A wire network of seven cells at flux 3/10 per square

· · 1 ·
2 3 4 ·
5 4 4 6
5 7 · ·

Equal digits mark the unit squares of one cell, and thin wires follow the cells' outlines. With f = 3/10 flux quanta per square, bound the lowest eigenvalue λ of (−i d/ds − a)², where a is the vector potential along a wire and junctions are Kirchhoff. In a superconductor, λ sets the Little–Parks shift of Tc.

Bounds are rounded outwards (lower ones down, upper ones up). Percentages come from the printed bounds.

From the picture's lower left corner, the junctions are at A(1, 3), B(2, 3), C(3, 3), D(0, 2), E(1, 2), F(3, 2), G(1, 1), H(2, 1), I(3, 1), J(1, 0). A ring of length P whose flux is δ from an integer costs at least (2πδ/P)². Share out each wire's kinetic energy among rings:

cells enclosed | wires | P | flux | level | share | share×level ≥
1 | BC BC′ | 4 | 3/10 | 9π²/400 | 1/3 | 0.0740
2 | AD AE DE | 4 | 3/10 | 9π²/400 | 1/6 | 0.0370
5 | DE DJ EG GJ | 6 | 3/5 | 4π²/225 | 1/3 | 0.0584
6 | FI FI′ | 4 | 3/10 | 9π²/400 | 1/3 | 0.0740
7 | GH GJ HJ | 4 | 3/10 | 9π²/400 | 1/3 | 0.0740
2, 3 | AB AD BE DE | 6 | 3/5 | 4π²/225 | 1/3 | 0.0584
4, 5 | BC BE CF DE DJ FI GH GJ HI | 12 | 3/2 | π²/144 | 1/6 | 0.0114
1, 3, 4 | AB AE BC′ CF EG FI GH HI | 10 | 3/2 | π²/100 | 1/3 | 0.0328
3, 4, 6 | AB AE BC CF EG FI′ GH HI | 10 | 3/2 | π²/100 | 1/6 | 0.0164
4, 6, 7 | BC BE CF EG FI′ GJ HI HJ | 12 | 3/2 | π²/144 | 1/6 | 0.0114
2, 3, 4, 5, 7 | AB AD BC CF DJ FI HI HJ | 12 | 12/5 | π²/225 | 1/6 | 0.0073

No wire's shares may exceed 1 in all, and each wire collects share×level from every ring through it. The phase θ is for later.

wire | cells beside it | ℓ | θ = 2πf∫x dy | share used | cost per probability
AB | 3 | 1 | 0 | 1 | 0.0584 + 0.0328 + 0.0164 + 0.0073 = 0.1149
AD | 2 | 2 | 0 | 2/3 | 0.0370 + 0.0584 + 0.0073 = 0.1027
AE | 2, 3 | 1 | −3π/5 | 2/3 | 0.0370 + 0.0328 + 0.0164 = 0.0862
BC | 1, 4 | 1 | 0 | 1 | 0.0740 + 0.0114 + 0.0164 + 0.0114 + 0.0073 = 0.1205
BC′ | 1 | 3 | −3π/5 | 2/3 | 0.0740 + 0.0328 = 0.1068
BE | 3, 4 | 2 | −6π/5 | 2/3 | 0.0584 + 0.0114 + 0.0114 = 0.0812
CF | 4 | 1 | −9π/5 | 1 | 0.0114 + 0.0328 + 0.0164 + 0.0114 + 0.0073 = 0.0793
DE | 2, 5 | 1 | 0 | 1 | 0.0370 + 0.0584 + 0.0584 + 0.0114 = 0.1652
DJ | 5 | 3 | 0 | 2/3 | 0.0584 + 0.0114 + 0.0073 = 0.0771
EG | 4, 5 | 1 | −3π/5 | 1 | 0.0584 + 0.0328 + 0.0164 + 0.0114 = 0.1190
FI | 4, 6 | 1 | −9π/5 | 1 | 0.0740 + 0.0114 + 0.0328 + 0.0073 = 0.1255
FI′ | 6 | 3 | −12π/5 | 2/3 | 0.0740 + 0.0164 + 0.0114 = 0.1018
GH | 4, 7 | 1 | 0 | 1 | 0.0740 + 0.0114 + 0.0328 + 0.0164 = 0.1346
GJ | 5, 7 | 1 | −3π/5 | 1 | 0.0584 + 0.0740 + 0.0114 + 0.0114 = 0.1552
HI | 4 | 1 | 0 | 1 | 0.0114 + 0.0328 + 0.0164 + 0.0114 + 0.0073 = 0.0793
HJ | 7 | 2 | −6π/5 | 2/3 | 0.0740 + 0.0114 + 0.0073 = 0.0927

The cheapest wire bounds the whole, so λ ≥ 0.0771, set by DJ. From above, London's trial state has constant modulus. If its phase winds (0, 0, 0, 1, 1, 0, 0) times around the cells, its loop currents 2πj obey Kirchhoff's equations, with lengths as resistances and winding − flux as the source:

4j₁ − j₄ = −3/10
4j₂ − j₃ − j₅ = −3/10
−j₂ + 4j₃ − 2j₄ = −3/10
−j₁ − 2j₃ + 8j₄ − j₅ − j₆ − j₇ = 1 − 9/10
−j₂ − j₄ + 6j₅ − j₇ = 1 − 3/5
−j₄ + 4j₆ = −3/10
−j₄ − j₅ + 4j₇ = −3/10

Thus j ≈ (−0.0865, −0.0983, −0.1226, −0.0460, 0.0294, −0.0865, −0.0791), and Σj×(right side) ≈ 0.14906. Times 4π², over the total length 25, this gives λ ≤ 0.2354. The windings (0, 0, 1, 1, 1, 0, 0) give the next-lowest value, 0.3527.

Solving on each wire gives an exact count. The levels below k² number Σ⌊kℓ/π⌋ plus the negative pivots of the Hermitian matrix with diagonal Σ cot kℓ and off-diagonals −Σexp(iθ)/sin kℓ.

Here every kℓ is below π, so only the pivots count.

k | pivots, A to J | count
0.4635 | 4.75, 3.88, 2.99, 2.48, 3.61, 2.44, 4.59, 3.66, 0.875, 0.0031 | 0
0.4636 | 4.75, 3.88, 2.99, 2.48, 3.61, 2.44, 4.59, 3.66, 0.873, −0.00016 | 1

The count gives 0.214832 ≤ λ ≤ 0.214925. The rings reach 36% of that upper bound, and London's exceeds it by 9.5%.

The three methods at this and other fields:

flux f | rings' bound, best shares | λ | London's bound | windings
1/12 | 0.0407 | 0.0745 to 0.0746 | 0.0772 | (0, 0, 0, 0, 0, 0, 0)
1/6 | 0.0593 | 0.110 to 0.111 | 0.123 | (0, 0, 0, 1, 0, 0, 0)
1/4 | 0.0685 | 0.161 to 0.162 | 0.177 | (0, 0, 0, 1, 1, 0, 0)
3/10 | 0.0825 | 0.214832 to 0.214925 | 0.236 | (0, 0, 0, 1, 1, 0, 0)
1/3 | 0.0524 | 0.240 to 0.241 | 0.306 | (0, 0, 0, 1, 1, 0, 0)
5/12 | 0.0562 | 0.271 to 0.272 | 0.396 | (0, 0, 0, 2, 1, 0, 0)
1/2 | 0.106 | 0.282 to 0.283 | 0.456 | (0, 1, 0, 2, 1, 0, 0)